Intermediate Hamiltonians for a harmonic trap with a Gaussian dimple in two dimensions

In the continuum in two dimensions, H = −½∇² + V(r) (ħ = 1, unit mass), with V(r) = r²/2 − 20e^(−8r²). Bound the lowest level E with m = 0 and with |m| = 1, by splitting off a solvable harmonic Hamiltonian H₀ and projecting the rest on N functions. Errors, in brackets, are relative to the kinetic energy.

Bounds are rounded outwards (lower ones down, upper ones up). Errors come from the printed numbers.

Write H = H₀ + W with W > 0. By Cauchy–Schwarz, W ≥ Σ|i⟩(B⁻¹)ᵢⱼ⟨j| for any N functions, where Bᵢⱼ = ⟨i|1/W|j⟩. Bazley takes H₀'s lowest eigenstates, so the levels are bounded below by those of an N×N matrix, but capped at the first level of H₀ that is left out. Ritz's upper bound uses ⟨i|W|j⟩ in place of B⁻¹. Integrals and eigenvalues are enclosed in interval arithmetic, and errors are measured from the middle of a validated node count's interval. The tables give that matrix's lowest eigenvalue, the cap, and the resulting bounds.

For m = 0, −6.267 < E < −6.266, with a kinetic energy near 4.72, and the next level is between 1.906 and 1.907, with a kinetic energy near 1.32. The base potential 0.5r² − 20.25 leaves W = 20.25 − 20e^(−8r²). H₀'s levels begin −77/4, −69/4 and −61/4, and its first two reduced radial functions are √r e^(−r²/2) and (1 − r²)√r e^(−r²/2). In the first, ⟨1/W⟩ ≈ 0.0753939, whose inverse 13.2637 replaces ⟨W⟩ = 649/36 ≈ 18.0278. For N = 2, with normalized functions, B ≈ [[0.0753939, 0.0249884], [0.0249884, 0.0735144]] and B⁻¹ ≈ [[14.9477, −5.08089], [−5.08089, 15.3298]].
N | matrix's lowest | cap | lower | Ritz | lower, next level
1 | −5.986 | −69/4 | −17.3 (234%) | −1.22 (107%) | −17.3 (1460%)
2 | −8.330 | −61/4 | −15.25 (190%) | −2.32 (84%) | −15.3 (1300%)
3 | −9.361 | −53/4 | −13.25 (148%) | −3.13 (66%) | −13.3 (1150%)
4 | −9.797 | −45/4 | −11.25 (106%) | −3.75 (53%) | −11.3 (1000%)
6 | −9.877 | −7.25 | −9.88 (77%) | −4.61 (35%) | −7.25 (694%)
The cap sets the lower bound on E at N = 1, 2, 3 and 4.

Lowering the base to 0.5r² − 23 makes W more nearly constant, but lowers the caps. In its lowest state, ⟨1/W⟩ ≈ 0.05379252, whose inverse 18.5899 replaces ⟨W⟩ = 187/9 ≈ 20.7778. For N = 2, with normalized functions, B ≈ [[0.0537925, 0.00962730], [0.00962730, 0.0525422]] and B⁻¹ ≈ [[19.2202, −3.52172], [−3.52172, 19.6776]].
N | matrix's lowest | cap | lower | Ritz | lower, next level
1 | −3.410 | −20 | −20.0 (291%) | −1.22 (107%) | −20.0 (1660%)
2 | −5.281 | −18 | −18.0 (249%) | −2.32 (84%) | −18.0 (1510%)
3 | −6.3297 | −16 | −16.00 (206%) | −3.13 (66%) | −16.0 (1360%)
4 | −6.934 | −14 | −14.00 (164%) | −3.75 (53%) | −14.0 (1210%)
6 | −7.457 | −10 | −10.00 (79%) | −4.61 (35%) | −10.0 (902%)
The cap sets the lower bound on E at N = 1, 2, 3, 4 and 6.
The lowered base gives no better lower bound on E at any N up to 6.

For |m| = 1, 1.311 < E < 1.312, with a kinetic energy near 2.49, and the next level is between 3.230 and 3.231, with a kinetic energy near 2.78. With the base 0.5r² − 20.25, H₀'s levels begin −73/4, −65/4 and −57/4, and its first two reduced radial functions are r^(3/2) e^(−r²/2) and (1 − r²/2)r^(3/2) e^(−r²/2). In the first, ⟨1/W⟩ ≈ 0.0504055, whose inverse 19.8391 replaces ⟨W⟩ = 6481/324 ≈ 20.0031. For N = 2, with normalized functions, B ≈ [[0.0504055, 0.00132899], [0.00132899, 0.0511207]] and B⁻¹ ≈ [[19.8527, −0.516113], [−0.516113, 19.5750]].
N | matrix's lowest | cap | lower | Ritz | lower, next level
1 | 1.589 | −65/4 | −16.3 (707%) | 1.76 (18%) | −16.3 (703%)
2 | 1.460 | −57/4 | −14.3 (627%) | 1.71 (16%) | −14.3 (631%)
3 | 1.3432 | −49/4 | −12.3 (547%) | 1.66 (14%) | −12.3 (559%)
4 | 1.2378 | −41/4 | −10.3 (466%) | 1.63 (13%) | −10.3 (487%)
6 | 1.075 | −6.25 | −6.25 (304%) | 1.56 (10%) | −6.25 (341%)
The cap sets the lower bound on E at N = 1, 2, 3, 4 and 6.

Lowering the base to 0.5r² − 23 makes W more nearly constant, but lowers the caps. In its lowest state, ⟨1/W⟩ ≈ 0.0441652, whose inverse 22.6423 replaces ⟨W⟩ = 1843/81 ≈ 22.7531. For N = 2, with normalized functions, B ≈ [[0.0441652, 0.000884127], [0.000884127, 0.0446238]] and B⁻¹ ≈ [[22.6512, −0.448787], [−0.448787, 22.4185]].
N | matrix's lowest | cap | lower | Ritz | lower, next level
1 | 1.642 | −19 | −19.0 (816%) | 1.76 (18%) | −19.0 (800%)
2 | 1.544 | −17 | −17.0 (735%) | 1.71 (16%) | −17.0 (728%)
3 | 1.459 | −15 | −15.0 (655%) | 1.66 (14%) | −15.0 (656%)
4 | 1.3831 | −13 | −13.0 (575%) | 1.63 (13%) | −13.0 (584%)
6 | 1.2655 | −9 | −9.0 (414%) | 1.56 (10%) | −9.0 (440%)
The cap sets the lower bound on E at N = 1, 2, 3, 4 and 6.
The lowered base gives no better lower bound on E at any N up to 6.